Moment hierarchy for the spin-1 Heisenberg model on a four-coordinated hexagonal net, J = (0.6, 1, 1)

Spins 1 sit on an infinite four-coordinated hexagonal net. Its 3D cell has twelve sites (A1 to A12), and A7(1,1,0) is A7 shifted by (1,1,0) cells. Each cell's 24 bonds form three symmetry classes:
class 1, J₁ = 0.6: A1–A2, A3–A7(1,1,0), A4–A6(−1,0,0), A5–A8, A9–A11, A10–A12 (making dimers)
class 2, J₂ = 1: A1–A3, A1–A3(−1,0,0), A2–A6, A2–A6(−1,−1,0), A4–A5, A4–A5(0,1,0), A7–A9, A7–A9(0,−1,0), A8–A10(0,0,1), A8–A10(1,0,1), A11–A12(1,0,0), A11–A12(0,−1,0) (making chains)
class 3, J₃ = 1: A1–A4, A2–A7, A3–A11, A5–A12(0,−1,1), A6–A8, A9–A10 (making dimers)
H = Σ J Sᵢ·Sⱼ counts each bond once, with ħ = 1. Bound the ground-state energy per site, e.

Bounds and proved ranges are rounded outwards (lower ends down, upper ends up), and a tiny safety margin can shift even round values. Gaps and percentages come from the printed numbers.

Let c₁, c₂, c₃ be the means of ⟨S·S⟩ over each class. Then e = 0.3 c₁ + c₂ + 0.5 c₃. Squares give a first bound. Their four-spin terms cancel by S×S = iS, and an unbonded pair is given its extreme S·S.
Let S be A1's spin, and L₁ the spin of A2, L₂ the sum over A3, A3(−1,0,0) and L₃ the spin of A4. For U = −4.51 S − 0.57 L₁ − L₂ − L₃ + iS×(0.57 L₁ + L₂ + L₃) and V = 4.51 + S·(0.57 L₁ + L₂ + L₃),
  0 ≤ U†·U + V² = 61.0203 + 14.4495 S·L₁ + 24.06 S·L₂ + 24.06 S·L₃ + 0.9747 L₁² + 3.42 L₁·L₂ + 3.42 L₁·L₃ + 3L₂² + 6L₂·L₃ + 3L₃².
On average S·L₁ = c₁, S·L₂ = 2c₂, S·L₃ = c₃, L₁² = 2, L₁·L₂ ≤ 2, L₁·L₃ ≤ 1, L₂² ≤ 6, L₂·L₃ ≤ 2 and L₃² = 2, so 14.4495 c₁ + 48.12 c₂ + 24.06 c₃ ≥ −109.2297.
Multiplying by 0.02078 gives e ≥ −2.2698 + R, with the remainder R = −0.00027 c₁ + 0.00007 c₂ + 0.00004 c₃ (rounded away from zero). Since c₁ ≤ 1, c₂ ≥ −2 and c₃ ≥ −2, R ≥ −0.00049. So e ≥ −2.2703.

Any state bounds e from above. These repeat a unit along the given cell vectors, perhaps with commuting or disjoint gates on top, so that interval arithmetic can evaluate them on the infinite lattice.
optimized unit | repeated by | e ≤
twelve unentangled spins | (1,0,0) (0,1,0) (0,0,1) | −1.8 + 10⁻⁶
twelve spins with 24 commuting gates exp(−iθSᶻSᶻ), one a bond, in local axes | (1,0,0) (0,1,0) (0,0,1) | −2.0488
one 10-site, one 8-site and one 6-site cluster | (1,0,0) (0,1,0) (0,0,2) | −1.9407
one 10-site, one 8-site and one 6-site cluster joined by six 3-site and three 2-site gates | (1,0,0) (0,1,0) (0,0,2) | −2.0324

The matrix ⟨P†Q⟩ over any list of operators is positive semidefinite in every state. A ground state averaged over symmetries keeps its energy, so entries can be equated under translations and 12 point operations, and many vanish or coincide by spin symmetries and time reversal. Optimizing over the remaining entries, or moments, is a semidefinite program, whose dual certificate is verified in interval arithmetic. The list is centred on A1, with 1 included, and reach is the sum of an operator's sites' distances from the centre, in bonds. For example, with A1, A2, A3 as sites 0 to 2, the matrix's real part, summed over components, includes
P \ Q | S₀ | S₁ | S₂ | iS₀×S₁ | iS₀×S₂
S₀ | 2 | c₁ | c₂ | −c₁ | −c₂
S₁ | c₁ | 2 | ⟨S₁·S₂⟩ | c₁ | 0
S₂ | c₂ | ⟨S₁·S₂⟩ | 2 | 0 | c₂
iS₀×S₁ | −c₁ | c₁ | 0 | 4 − c₁ − ⟨(S₀·S₁)²⟩ | 2⟨S₁·S₂⟩ − Re⟨(S₀·S₁)(S₀·S₂)⟩
iS₀×S₂ | −c₂ | 0 | c₂ | 2⟨S₁·S₂⟩ − Re⟨(S₀·S₁)(S₀·S₂)⟩ | 4 − c₂ − ⟨(S₀·S₂)²⟩

rung | operators added (how many) | moments | e ≥ | relative gap to −2.0488 | uncertified c₁, c₂, c₃ | seconds
1 | Sᵢ to reach 1 (5) | 9 | −3.6001 | 76% | −2.00, −2.00, −2.00 | <0.1
2 | Sᵢ to reach 3 (45) | 183 | −3.6001 | 76% | −2.00, −2.00, −2.00 | <0.1
3 | Sᵢ·Sⱼ on bonds to reach 3 (16) | 264 | −3.6001 | 76% | −2.00, −2.00, −2.00 | <0.1
4 | Sᵢ×Sⱼ on bonds to reach 3 (16) | 408 | −2.1822 | 6.5% | −1.07, −1.24, −1.24 | 0.2
5 | rank-2 SᵢSⱼ on bonds to reach 3 (16) | 408 | −2.1822 | 6.5% | −1.07, −1.24, −1.24 | 0.2
6 | products of spins two steps apart to reach 2 (54) | 1056 | −2.1386 | 4.4% | −1.03, −1.22, −1.22 | 0.8
7 | three-spin products to reach 2 (24) | 1311 | −2.1360 | 4.3% | −1.03, −1.22, −1.22 | 2
8 | Sᵢ to reach 4 (103); Sᵢ×Sⱼ on bonds to reach 5 (52) | 3929 | −2.1218 | 3.6% | −1.03, −1.21, −1.21 | 20
Rank 2 is the symmetric traceless part of the tensor product, and pairs two steps apart get all three products. Three-spin products live on connected triples, as Sᵢ(Sⱼ·Sₖ) and Sᵢ·(Sⱼ×Sₖ). The levels of a two-arm star require 2c₂ ≥ −3, but rungs 1, 2 and 3 have −4.00, −4.00 and −4.00. Rung 4 has −2.48.

Starting from rung 7's −2.1360, each group of operators is either dropped or extended by one shell, and the extensions' gains were used to choose rung 8:
operators | e ≥ if dropped | next reach (how many) | moments | e ≥ if extended
Sᵢ | −2.2755 | 4 (103) | 2595 | −2.1268
Sᵢ·Sⱼ on bonds | −2.1610 | 5 (52) | 1978 | −2.1360
Sᵢ×Sⱼ on bonds | −2.2144 | 5 (52) | 2645 | −2.1282
rank-2 SᵢSⱼ on bonds | −2.1360 | not run | – | –
products of spins two steps apart | −2.1698 | not run | – | –
three-spin products | −2.1386 | 3 (72) | 2541 | −2.1346
Dropping Sᵢ costs most, 0.1395 or 160% of that rung's gap. Of the extensions that were run, that of Sᵢ gains most, 0.0092 or 11% of that rung's gap.

Rung 8 raises the −2.2703 worked out above to −2.1218, with a separate certificate that isn't printed. So −2.1218 ≤ e ≤ −2.0488, which is 0.2488 to 0.3218 below the unentangled state's −1.8. Quantum Monte Carlo on 1728 sites at temperature 1/20 gives an uncertified −2.0844 ± 0.0004, 51% of the way from the lower bound to the upper. Minimizing and maximizing a mean under rung 7 and e ≤ −2.0488 bounds it too.
symmetry-averaged mean | rung 8, uncertified | best trial state | proved range
c₁ | −1.029 | −1.026 | −1.373 to −0.542
c₂ | −1.209 | −1.161 | −1.358 to −0.985
c₃ | −1.208 | −1.161 | −1.519 to −0.830
S·S on A1–A6 (2 steps) | 0.855 | not run | 0.432 to 0.992
S·S on A1–A7 (2 steps) | 0.853 | not run | 0.415 to 0.991
S·S on A1–A9 (3 steps) | −0.866 | not run | −1.270 to −0.271
S·S on A1–A2(0,1,0) (3 steps) | −0.853 | not run | not run
S·S on A1–A1(0,1,0) (4 steps) | 0.842 | not run | not run

At other values of the spin S, rung 7 and a state with commuting gates, its repeating unit and angles chosen afresh for each row, give these bounds, beside the rung's uncertified means, all divided by S²:
S | e/S² ≥ | e/S² ≤ | relative gap | c₁ | c₂ | c₃ | S·S on A1–A6
1/2 | −2.5211 | −2.3282 | 8.3% | −1.01 | −1.48 | −1.48 | 0.71
3/2 | −2.0185 | −1.9624 | 2.9% | −1.03 | −1.14 | −1.14 | 0.91
2 | −1.9619 | −1.9205 | 2.2% | −1.02 | −1.10 | −1.10 | 0.93
5/2 | −1.9285 | −1.8958 | 1.7% | −1.02 | −1.08 | −1.08 | 0.95
3 | −1.9066 | −1.8795 | 1.4% | −1.02 | −1.07 | −1.07 | 0.96